Three-spin clusters in a Heisenberg magnet on a hexagon

Site i has spin sᵢ and spin vector Sᵢ (ħ = 1). Enclose the lowest eigenvalue E₀ of
  (a) H = −S₁·S₂ + 2S₁·S₆ + S₂·S₃ − S₃·S₄ + 2S₄·S₅ + 2S₅·S₆, with all spins 1/2
  (b) H = 2S₁·S₂ + 3S₁·S₆ + 3S₂·S₃ + 3S₃·S₄ + 2S₄·S₅ + 3S₅·S₆, with all spins 1/2

Bounds are rounded outwards (lower ones down, upper ones up). Percentages come from the rounded numbers as printed.

(a) Giving each term its own lowest eigenvalue, E₀ ≥ −23/4. On the doublets of three spins ½, the swaps 2Sᵢ·Sⱼ + ½ act as reflections in mirrors 60° apart. So a cluster with couplings u, v, w has the levels −(u + v + w)/4 ± R/2, with R² = u² + v² + w² − uv − uw − vw, and a quartet at (u + v + w)/4. Split H into these parts:
  −S₁·S₂ + (2/3)S₂·S₃ has R² = 1 + 4/9 + 2/3 = 19/9, minimum 1/12 − √19/6
  2S₁·S₆ + (7/6)S₅·S₆ has R² = 4 + 49/36 − 7/3 = 109/36, minimum −19/24 − √109/12
  (1/3)S₂·S₃ − (1/2)S₃·S₄ has R² = 1/9 + 1/4 + 1/6 = 19/36, minimum 1/24 − √19/12
  −(1/2)S₃·S₄ + (1/3)S₄·S₅ has R² = 1/4 + 1/9 + 1/6 = 19/36, minimum 1/24 − √19/12
  (5/3)S₄·S₅ + (5/6)S₅·S₆ has R² = 25/9 + 25/36 − 25/18 = 25/12, minimum −5/8 − 5√3/12
The shared terms add up: 2/3 + 1/3 = 1 for S₂·S₃; 7/6 + 5/6 = 2 for S₅·S₆; −1/2 − 1/2 = −1 for S₃·S₄; 1/3 + 5/3 = 2 for S₄·S₅. So E₀ ≥ −4.2947.

For an upper bound, take −a + 4b + c, where a = (1,3)(2,4)(5,6), b = (1,6)(2,3)(4,5), c = (1,4)(2,6)(3,5) are products of singlets (↑↓ − ↓↑)/√2. Between two of them, Sᵢ·Sⱼ is −3/4 or 3/4 times the overlap if their bonds link i to j in an odd or even number of steps, and otherwise 0. So
  ⟨a|H|a⟩ = (3/4)(−2) = −3/2
  ⟨a|b⟩ = −1/4, ⟨a|H|b⟩ = (−3/16)(−1 − 2 − 1 − 1 − 2 − 2) = 27/16
  ⟨a|c⟩ = −1/4, ⟨a|H|c⟩ = (−3/16)(−1 − 2 − 1 − 1 − 2 − 2) = 27/16
  ⟨b|H|b⟩ = (3/4)(−2 − 1 − 2) = −15/4
  ⟨b|c⟩ = 1/4, ⟨b|H|c⟩ = (3/16)(−1 − 2 − 1 − 1 − 2 − 2) = −27/16
  ⟨c|H|c⟩ = (3/4)(0) = 0
and ⟨H⟩ = [−3/2 − 8·(27/16) − 2·(27/16) + 16·(−15/4) + 8·(−27/16)]/[1 − 8·(−1/4) − 2·(−1/4) + 16 + 8·(1/4) + 1] = −49/12 ≤ −4.0833.

Hence −4.2947 ≤ E₀ ≤ −4.0833, a gap of 5.2% of the trial energy's depth below the spectrum's mean (at 0). Numerically (uncertified) E₀ ≈ −4.1366, so the lower bound has 75% of the slack.

(b) Term by term, E₀ ≥ −12. Split H into these parts:
  2S₁·S₂ + 2S₂·S₃ has R² = 4 + 4 − 4 = 4, minimum −2
  3S₁·S₆ + 3S₅·S₆ has R² = 9 + 9 − 9 = 9, minimum −3
  S₂·S₃ + S₃·S₄ has R² = 1 + 1 − 1 = 1, minimum −1
  2S₃·S₄ + 2S₄·S₅ has R² = 4, minimum −2
Here 2 + 1 = 3 for S₂·S₃; 1 + 2 = 3 for S₃·S₄. So E₀ ≥ −8.

For an upper bound, take 3a + 3b − c, where a = (1,2)(3,4)(5,6), b = (1,6)(2,3)(4,5), c = (1,4)(2,5)(3,6). So
  ⟨a|H|a⟩ = (3/4)(−2 − 3 − 3) = −6
  ⟨a|b⟩ = 1/4, ⟨a|H|b⟩ = (3/16)(−2 − 3 − 3 − 3 − 2 − 3) = −3
  ⟨a|c⟩ = −1/4, ⟨a|H|c⟩ = (−3/16)(−2 − 3 − 3 − 3 − 2 − 3) = 3
  ⟨b|H|b⟩ = (3/4)(−3 − 3 − 2) = −6
  ⟨b|c⟩ = −1/4, ⟨b|H|c⟩ = (−3/16)(−2 − 3 − 3 − 3 − 2 − 3) = 3
  ⟨c|H|c⟩ = (3/4)(0) = 0
and ⟨H⟩ = [9·(−6) + 18·(−3) − 6·3 + 9·(−6) − 6·3]/[9 + 18·(1/4) − 6·(−1/4) + 9 − 6·(−1/4) + 1] = −396/53 ≤ −7.4716.

Hence −8 ≤ E₀ ≤ −7.4716, a gap of 7.1% of the trial energy's depth below the spectrum's mean (at 0). Numerically E₀ ≈ −7.5170, so the lower bound has 91% of the slack.